Order of two Bloch levels at S in an orthorhombic lattice with space group Pcc2

A particle in the infinite continuum has H = −∇² + V, with

V = −0.5 C₁ + 0.5 C₂ + 0.8 C₃ − 0.6 C₄
C₁ = cos x
C₂ = sin 2z
C₃ = cos x cos y
C₄ = sin x sin y cos z

The coordinates are the phases bᵢ·r of the cell's reciprocal basis, so ∇² = ∂x² + 1.5∂y² + 0.5∂z², with energies in units of ħ²b₁²/2m. Reciprocal vectors G = (h, j, l) have integer entries, and |G|² = h² + 1.5j² + 0.5l².

At Bloch vector k = (1/2, 1/2, 0), sector A is even under (x, y, z) → (−x, y, z + π) and (x, −y, z + π). Sector B is odd under (−x, y, z + π) and (x, −y, z + π). Bound their lowest levels, E_A and E_B, and Δ = E_B − E_A.

Bounds are rounded outwards (lower ones down, upper ones up), and each term in a sum's upper bound is rounded up. Percentages and bounds on Δ come from the printed numbers.

Term by term V ≥ −(0.5×1 + 0.5×1 + 0.8×1 + 0.6×1) = −2.4, and subdividing the cell proves V ≥ v = −1.81.

Sector A has symmetrized waves of kinetic energy 0.625, 1.125, 1.125, …, of which nine are needed.

function | kinetic energy t | mean square
f₁ = cos(x/2) cos(y/2) | 0.625 | 1/4
f₂ = sin(x/2) sin(y/2) cos z | 1.125 | 1/8
f₃ = cos(3x/2) cos(y/2) | 2.625 | 1/4
f₄ = cos(x/2) cos(y/2) sin 2z | 2.625 | 1/8
f₅ = sin(3x/2) sin(y/2) cos z | 3.125 | 1/8
f₆ = cos(x/2) cos(3y/2) | 3.625 | 1/4
f₇ = sin(x/2) sin(3y/2) cos z | 4.125 | 1/8
f₈ = cos(3x/2) cos(3y/2) | 5.625 | 1/4
f₉ = sin(3x/2) sin(3y/2) cos z | 6.125 | 1/8

C₁f₁ = (1/2) f₁ + (1/2) f₃
C₂f₁ = f₄
C₃f₁ = (1/4) f₁ + (1/4) f₃ + (1/4) f₆ + (1/4) f₈
C₄f₁ = (1/4) f₂ + (1/4) f₅ + (1/4) f₇ + (1/4) f₉
Vf₁ = −0.05 f₁ − 0.15 f₂ − 0.05 f₃ + 0.5 f₄ − 0.15 f₅ + 0.2 f₆ − 0.15 f₇ + 0.2 f₈ − 0.15 f₉

So f₁ has energy θ = 0.625 − 0.05 = 0.575, and squared couplings (after normalization) w₂ = 0.15²/2 = 0.01125, w₃ = 0.05² = 0.0025, w₄ = 0.5²/2 = 0.125, w₅ = 0.15²/2 = 0.01125, w₆ = 0.2² = 0.04, w₇ = 0.15²/2 = 0.01125, w₈ = 0.2² = 0.04 and w₉ = 0.15²/2 = 0.01125. W = V − v is nonnegative with mean 1.76 in f₁, so Cauchy–Schwarz gives W ≥ |Wf₁⟩⟨Wf₁|/⟨f₁, Wf₁⟩ (Aronszajn). This rank-one term lifts the lowest level of −∇² + v from −1.185 to at least E, for any E between that and the next level, −0.685, at which Σ w/(t + v − E) ≤ 1.76²/(E + 1.185) − 1.76. At E = −0.69 the left side is 0.01125/0.005 + 0.1275/1.505 + 0.01125/2.005 + 0.04/2.505 + 0.01125/3.005 + 0.04/4.505 + 0.01125/5.005 ≤ 2.250 + 0.085 + 0.006 + 0.016 + 0.004 + 0.009 + 0.003 = 2.373 and the right is at least 4.497, so E_A ≥ −0.69. V averages −0.05 in f₄, so f₁ + u f₄ has energy (0.575 + 0.5 u + 1.2875 u²)/(1 + 0.5 u²), and u = −0.24 gives E_A ≤ 0.52.

Sector B starts at t = 0.625, 1.125, 1.125, …, of which nine are needed.

function | t | mean square
g₁ = sin(x/2) sin(y/2) | 0.625 | 1/4
g₂ = cos(x/2) cos(y/2) cos z | 1.125 | 1/8
g₃ = sin(3x/2) sin(y/2) | 2.625 | 1/4
g₄ = sin(x/2) sin(y/2) sin 2z | 2.625 | 1/8
g₅ = cos(3x/2) cos(y/2) cos z | 3.125 | 1/8
g₆ = sin(x/2) sin(3y/2) | 3.625 | 1/4
g₇ = cos(x/2) cos(3y/2) cos z | 4.125 | 1/8
g₈ = sin(3x/2) sin(3y/2) | 5.625 | 1/4
g₉ = cos(3x/2) cos(3y/2) cos z | 6.125 | 1/8

C₁g₁ = −(1/2) g₁ + (1/2) g₃
C₂g₁ = g₄
C₃g₁ = (1/4) g₁ − (1/4) g₃ − (1/4) g₆ + (1/4) g₈
C₄g₁ = (1/4) g₂ − (1/4) g₅ − (1/4) g₇ + (1/4) g₉
Vg₁ = 0.45 g₁ − 0.15 g₂ − 0.45 g₃ + 0.5 g₄ + 0.15 g₅ − 0.2 g₆ + 0.15 g₇ + 0.2 g₈ − 0.15 g₉

Here θ = 0.625 + 0.45 = 1.075, and w₂ = 0.15²/2 = 0.01125, w₃ = 0.45² = 0.2025, w₄ = 0.5²/2 = 0.125, w₅ = 0.15²/2 = 0.01125, w₆ = 0.2² = 0.04, w₇ = 0.15²/2 = 0.01125, w₈ = 0.2² = 0.04 and w₉ = 0.15²/2 = 0.01125. Now W has mean 2.26, and E = −0.69 lies between −1.185 and −0.685. The sum is 0.01125/0.005 + 0.3275/1.505 + 0.01125/2.005 + 0.04/2.505 + 0.01125/3.005 + 0.04/4.505 + 0.01125/5.005 ≤ 2.250 + 0.218 + 0.006 + 0.016 + 0.004 + 0.009 + 0.003 = 2.506, against 2.26²/0.495 − 2.26 ≥ 8.058, so E_B ≥ −0.69. V averages 0 in g₃, so g₁ + u g₃ has energy (1.075 − 0.9 u + 2.625 u²)/(1 + u²), and u = 0.27 gives E_B ≤ 0.96.

So far −1.21 ≤ Δ ≤ 1.65, which leaves the order open. Now let P project on a sector's n functions of least kinetic energy, listed above or not. Ritz's upper bound ignores the rest. Schur's lower bound keeps the couplings to them, but lowers V to −1.81 among them. Aronszajn's lowers W = V + 1.81 ≥ 0 to WP(PWP)⁻¹PW, and also bounds the second level, which Temple's inequality needs.

sector | n | Ritz (upper) | Schur | Aronszajn | Temple | (upper − best lower)/splitting | time
A | 1 | 0.58 | −0.70 | −0.69 | no bound | 526% | 5 ms
A | 3 | 0.57 | 0.25 | 0.29 | −0.61 | 116% | 5 ms
A | 8 | 0.492 | 0.435 | 0.438 | 0.322 | 22% | 4 ms
A | 18 | 0.4625 | 0.4591 | 0.4592 | 0.4407 | 1.4% | 6 ms
A | 41 | 0.460219 | 0.460125 | 0.460126 | 0.458898 | 0.038% | 8 ms
A | 93 | 0.46013801 | 0.46013772 | 0.46013772 | 0.46013095 | 0.00012% | 19 ms
B | 1 | 1.08 | −0.70 | −0.69 | no bound | 733% | 4 ms
B | 3 | 0.81 | 0.29 | 0.38 | no bound | 178% | 3 ms
B | 8 | 0.751 | 0.663 | 0.669 | −0.417 | 34% | 5 ms
B | 18 | 0.7075 | 0.6995 | 0.6998 | 0.5539 | 3.2% | 4 ms
B | 41 | 0.70192 | 0.70175 | 0.70175 | 0.69485 | 0.070% | 9 ms
B | 93 | 0.70177450 | 0.70177416 | 0.70177416 | 0.70174731 | 0.00014% | 19 ms

Hence 0.24163615 ≤ Δ ≤ 0.24163678, and A is lower. Among all the levels at this k (uncertified), E_A is band 3 and E_B is band 5.

First-order perturbation theory gives Δ = 0.5. Second order gives 0.575 − 0.01125/0.5 − 0.1275/2 − 0.01125/2.5 − 0.04/3 − 0.01125/3.5 − 0.04/5 − 0.01125/5.5 ≈ 0.4577 for A, which is provably too low, by about 1.0% of |Δ|. For B it gives 1.075 − 0.01125/0.5 − 0.3275/2 − 0.01125/2.5 − 0.04/3 − 0.01125/3.5 − 0.04/5 − 0.01125/5.5 ≈ 0.8577, which is provably too high, by about 65% of |Δ|.

Against E_B ≈ 0.7018, at n = 8 the Ritz value, 0.7504, is 0.0486 too high and the Schur bound, 0.6636, is 0.0382 too low. The omitted part of the state has mean kinetic energy 4.5 and mean potential −0.4 (uncertified), where the bound assumes −1.81. Giving every omitted function the least of their kinetic energies, 3.625, makes the Schur bound 0.6032, which multiplies its error by 2.6. Using the floor −2.4 instead makes the Schur bound 0.6209, which multiplies its error by 2.1.